Two-dimensional H₂⁺ at a bond length of 1.5 in a trap, odd in z: a lower bound from the local energy, built term by term

An electron moves in the xz plane around two fixed nuclei on the z axis: A, of charge 1, at z = −0.75, and B, of charge 1, at z = 0.75. Its distances are a from A, b from B and r from the origin. A harmonic trap of frequency 3 is centred on the origin. E is the lowest level that is odd in z. In atomic units, without the constant Coulomb energy between A and B,
  H = −∇²/2 + V, with V = −1/a − 1/b + 9r²/2.
A large variational calculation gives E ≈ 0.97051 (computed). The task is to prove a lower bound without a basis set.

Use the elliptic coordinates λ = 2(a + b)/3 and μ = 2(a − b)/3, and let p = λ² − μ², so that λ ≥ 1, −1 ≤ μ ≤ 1 and V = 81(−1 + λ² + μ²)/32 − 8λ/(3p). The lowest state is unique and has no nodes beyond those that its symmetry forces, so it is χ times a function of λ and μ that is even in μ, where χ = z. As ∇²χ = 0, ∇²(χf) = χΔf, where Δf = ∇²f + 2∇χ·∇f/χ. Then
  |∇λ|² = 16(λ² − 1)/(9p), |∇μ|² = 16(1 − μ²)/(9p), ∇λ·∇μ = 0, Δλ = 16λ/(3p) − 32/(9λp), Δμ = 32/(9μp) − 16μ/(3p).

The local energy of φ = χ exp(−S) is
  W = Hφ/φ = V + ΔS/2 − |∇S|²/2.
For any state ψ of this form, integration by parts gives ⟨ψ|H − W|ψ⟩ = ∫|∇ψ − ψ∇φ/φ|²/2 ≥ 0, so E ≥ inf W (Barta's inequality). Here S must be finite inside the region. It may have cusps, but no kink across a line, which would add a delta function to W. W is concave in the coefficients of S, so optimizing them is a convex problem with one constraint for each configuration, and only a few constraints are active. Adding a multiple of f to S changes W at the rate Δf/2 − ∇S·∇f. It can raise the best bound by at most its coefficient times the sum of these rates, weighted by the active constraints' Lagrange multipliers. Limits are for ε → 0⁺. Where W diverges, the constraint is that its leading coefficient is not negative, and the rates are those of that coefficient. The rates use the printed coefficients. Multipliers and optimized values are only computed. The multipliers add up to 1, apart from those where W diverges, and negligible ones are left out. “Proved” means that W ≥ the bound, with its denominators cleared, was verified rigorously for all configurations by Bernstein subdivision. Proved bounds are rounded down, and the gaps and their percentages come from the bounds and E as printed.

Start with S = αλ, for which
  W = −16α/(9λp) − 8α²(λ² − 1)/(9p) + 81(−1 + λ² + μ²)/32 + 8(α − 1)λ/(3p).
With α = 3.1, E ≥ −0.09 is proved, which leaves a gap of 1.1 to the computed E.
At the optimum, the active constraint is:
  (1) λ = 1.123, μ = 1 (on the axis, 0.092 from B): multiplier 1
Constraint (1) lies on μ = 1, where
  W = −8α²/9 + 81λ²/32 − 16α/(9λ(λ² − 1)) + 8(α − 1)λ/(3(λ² − 1)).

Each new term comes from a scan of simple ones, with constants sized from the variational wave function. Every candidate in turn is added, with all the coefficients roughly optimized, and one is picked by how much of the gap it closes, with a penalty for a long Δf. The other candidates shown are sampled afterwards, favouring those that gain, but leaving out any that beat it or nearly tie. Pairs of the candidates shown are tried too, though some may be skipped. A pair is kept only if it looks clearly better than those tried that include the term picked and have no tiny coefficient. The search also tries dropping a term that it added earlier, or changing any constant in it. These tries are reported only when they are adopted.

Round 1. About 35 candidates are tried for a term βf, including these:
  f = μ²/λ, Δf = 16(2/λ − 3μ²/λ)/(3p).
  f = 1/(1.3 + μ) + 1/(1.3 − μ), Δf = 832000(192μ² − 169)/(3(100μ² − 169)³(λ² − μ²)).
  f = λ², Δf = 32(4λ² − 3)/(9p).
  f = 1/λ², Δf = −32/(9λ⁴p).
  f = μ²/λ², Δf = 32(3/λ² − μ²/λ⁴ − 4μ²/λ²)/(9p).
With all the coefficients optimized again:
  f | rate at (1) | best β | bound
  μ²/λ | −4.7 | −0.0053 | −0.03
  1/(1.3 + μ) + 1/(1.3 − μ) | −37 | −0.0011 | −0.02
  λ² | 1.5 | 0.36 | 0.09
  1/λ² | 3.5 | 0.14 | 0.05
  μ²/λ² | −1.9 | −0.0081 | −0.04
Some of their pairs, including the one that looked best, as βf + γg:
  f | g | best β, γ | bound
  λ² | 1/λ² | 0.59, −0.12 | 0.11
  μ²/λ | λ² | 0.022, 0.38 | 0.18
  μ²/λ | 1/(1.3 + μ) + 1/(1.3 − μ) | 0.21, −0.051 | 0.35
  μ²/λ | μ²/λ² | −0.036, 0.054 | 0.00
Keep μ²/λ and 1/(1.3 + μ) + 1/(1.3 − μ), so that S = αλ + βμ²/λ + γ(1/(1.3 + μ) + 1/(1.3 − μ)).
With γ = −0.05, β = 0.2 and α = 3.15, E ≥ 0.34 is proved, which leaves a gap of 0.63.
At the optimum, the active constraints are:
  (1) λ = 1.3, μ = 0 (in the midplane): multiplier 0.9
  (2) λ = 1, μ = 0.96 (between A and B, 0.030 from B): multiplier 0.09
  (3) λ = 1.159, μ = 0.95 (0.16 from B): multiplier 0.01
Constraint (2) lies on λ = 1, where
  W = 16β/9 + 81μ²/32 + 8(α + 4β − 3)/(9(1 − μ²)) − 56βμ²/(9(1 − μ²)) + 1600γ/(9μ(1 − μ²)(13 − 10μ)²) − 800γμ/(3(1 − μ²)(13 − 10μ)²) − 16γ/(9μ(1 − μ²)(1.3 + μ)²) + 8γμ/(3(1 − μ²)(1.3 + μ)²) + 16000γ/(9(13 − 10μ)³) + 16γ/(9(1.3 + μ)³) − 8(2βμ + 100γ/(13 − 10μ)² − γ/(1.3 + μ)²)²/9.

Round 2. About 35 candidates are tried for a term δf, including these:
  f = ln(λ² + μ²), Δf = 64(1 + λ² + μ²)/(9(λ² + μ²)²).
  f = μ⁴, Δf = 64(5μ² − 6μ⁴)/(9p).
  f = 1/(1 + λ + μ) + 1/(1 + λ − μ), Δf = (32/(λ(1 + λ + μ)²) − 32/(μ(1 + λ + μ)²) + 48(μ − λ)/(1 + λ + μ)² + 32(λ² − μ²)/(1 + λ + μ)³ + 32/(λ(1 + λ − μ)²) + 32/(μ(1 + λ − μ)²) − 48(λ + μ)/(1 + λ − μ)² + 32(λ² − μ²)/(1 + λ − μ)³)/(9p).
One more from the sample is left out, because its weighted sum of rates is unreliable.
With all the coefficients optimized again:
  f | rates at (1), (2), (3) | weighted sum | best δ | bound
  ln(λ² + μ²) | −0.17, 2.9, −2.0 | 0.088 | no gain (meaning under about 1% of what is left to gain)
  μ⁴ | 0, −22, −2.9 | −2.0 | −0.12 | 0.58
  1/(1 + λ + μ) + 1/(1 + λ − μ) | 1.0, −17, 0.72 | −0.62 | −0.058 | 0.37
Keep μ⁴, so that S = αλ + βμ²/λ + γ(1/(1.3 + μ) + 1/(1.3 − μ)) + δμ⁴.
With δ = −0.13, γ = −0.006, β = 0.2 and α = 3.04, E ≥ 0.56 is proved, which leaves a gap of 0.41.
At the optimum, the active constraints are:
  (1) λ = 1.26, μ = 0.5 (0.57 from B): multiplier 0.94
  (2) λ = 1, μ = 0.971 (between A and B, 0.022 from B): multiplier 0.06

Round 3. The term 1/(1.3 + μ) + 1/(1.3 − μ) now adds little, as the others alone can reach 0.56.
Drop it, so that S = αλ + βμ²/λ + δμ⁴.
With δ = −0.14, β = 0.2 and α = 3.04, E ≥ 0.56 is proved, which leaves a gap of 0.41.
At the optimum, the active constraints are:
  (1) λ = 1.227, μ = 0.59 (0.48 from B): multiplier 1
  (2) λ = 1 + ε, μ = 1 (at B): εW → 4α/9 − 4β/3 − 16δ/9 − 4/3, multiplier 1.7

Round 4. About 35 candidates are tried for a term γf, including these:
  f = 1/λ².
  f = 1/(3 + λ + μ) + 1/(3 + λ − μ), Δf = (32/(λ(3 + λ + μ)²) − 32/(μ(3 + λ + μ)²) + 48(μ − λ)/(3 + λ + μ)² + 32(λ² − μ²)/(3 + λ + μ)³ + 32/(λ(3 + λ − μ)²) + 32/(μ(3 + λ − μ)²) − 48(λ + μ)/(3 + λ − μ)² + 32(λ² − μ²)/(3 + λ − μ)³)/(9p).
  f = λ².
  f = λμ⁴, Δf = 16(20λμ² − 2μ⁴/λ − 21λμ⁴)/(9p).
With all the coefficients optimized again:
  f | rates at (1), (2) | weighted sum | best γ | bound
  1/λ² | 1.84, −0.889 | 0.33 | 0.062 | 0.58
  1/(3 + λ + μ) + 1/(3 + λ − μ) | 0.18, −0.099 | 0.012 | 16 | 0.71
  λ² | −1.1, 0.89 | 0.41 | 0.28 | 0.63
  λμ⁴ | 3.7, −1.3 | 1.5 | 0.12 | 0.66
Keep 1/(3 + λ + μ) + 1/(3 + λ − μ), so that S = αλ + βμ²/λ + δμ⁴ + γ(1/(3 + λ + μ) + 1/(3 + λ − μ)).
With γ = 16, δ = −0.16, β = −0.34 and α = 4.9, E ≥ 0.7 is proved, which leaves a gap of 0.27.
At the optimum, the active constraints are:
  (1) λ = 1.38, μ = 0.1 (0.96 from B): multiplier 0.78
  (2) λ = 1, μ = 0.93 (between A and B, 0.053 from B): multiplier 0.15
  (3) λ = 1, μ = 0.7 (between A and B, 0.23 from B): multiplier 0.07

Round 5. About 25 candidates are tried for a term ηf, including these:
  f = μ⁴/λ², Δf = 32(10μ²/λ² − μ⁴/λ⁴ − 12μ⁴/λ²)/(9p).
  f = λμ⁴.
  f = ln(2 + μ²), Δf = (32(3 − 4μ²)/(2 + μ²) + 64(μ⁴ − μ²)/(2 + μ²)²)/(9p).
  f = μ², Δf = 32(3 − 4μ²)/(9p).
  f = μ²/λ².
  f = ln(0.5 + λ + μ) + ln(0.5 + λ − μ), Δf = (−32/(λ(0.5 + λ + μ)) + 32/(μ(0.5 + λ + μ)) + 48(λ − μ)/(0.5 + λ + μ) + 16(μ² − λ²)/(0.5 + λ + μ)² − 32/(λ(0.5 + λ − μ)) − 32/(μ(0.5 + λ − μ)) + 48(λ + μ)/(0.5 + λ − μ) + 16(μ² − λ²)/(0.5 + λ − μ)²)/(9p).
With all the coefficients optimized again:
  f | rates at (1), (2), (3) | weighted sum | best η | bound
  μ⁴/λ² | 0.049, −14, 6.1 | −1.6 | −0.074 | 0.806
  λμ⁴ | 0.13, 1.2, 7.3 | 0.79 | 0.13 | 0.808
  ln(2 + μ²) | 1.4, −2.4, 1.1 | 0.81 | 0.40 | 0.875
  μ² | 2.8, −5.7, 3.5 | 1.6 | 0.19 | 0.883
  μ²/λ² | 1.5, −17, 1.8 | −1.3 | −0.17 | 0.860
  ln(0.5 + λ + μ) + ln(0.5 + λ − μ) | −2.6, 17, 0.42 | 0.55 | 0.23 | 0.815
Keep μ², so that S = αλ + βμ²/λ + δμ⁴ + γ(1/(3 + λ + μ) + 1/(3 + λ − μ)) + ημ².
With η = 0.2, γ = 20, δ = −0.168, β = −0.618 and α = 5.321, E ≥ 0.878 is proved, which leaves a gap of 0.093.

In all, S = 5.321λ − 0.618μ²/λ − 0.168μ⁴ + 20(1/(3 + λ + μ) + 1/(3 + λ − μ)) + 0.2μ²
gives E ≥ 0.878. The gap is 8.7% of the first one. Optimized, all the terms give 0.883, and leaving out one that was added earlier would give:
  without μ²/λ: 0.67
  without μ⁴: 0.07
  without 1/(3 + λ + μ) + 1/(3 + λ − μ): 0.61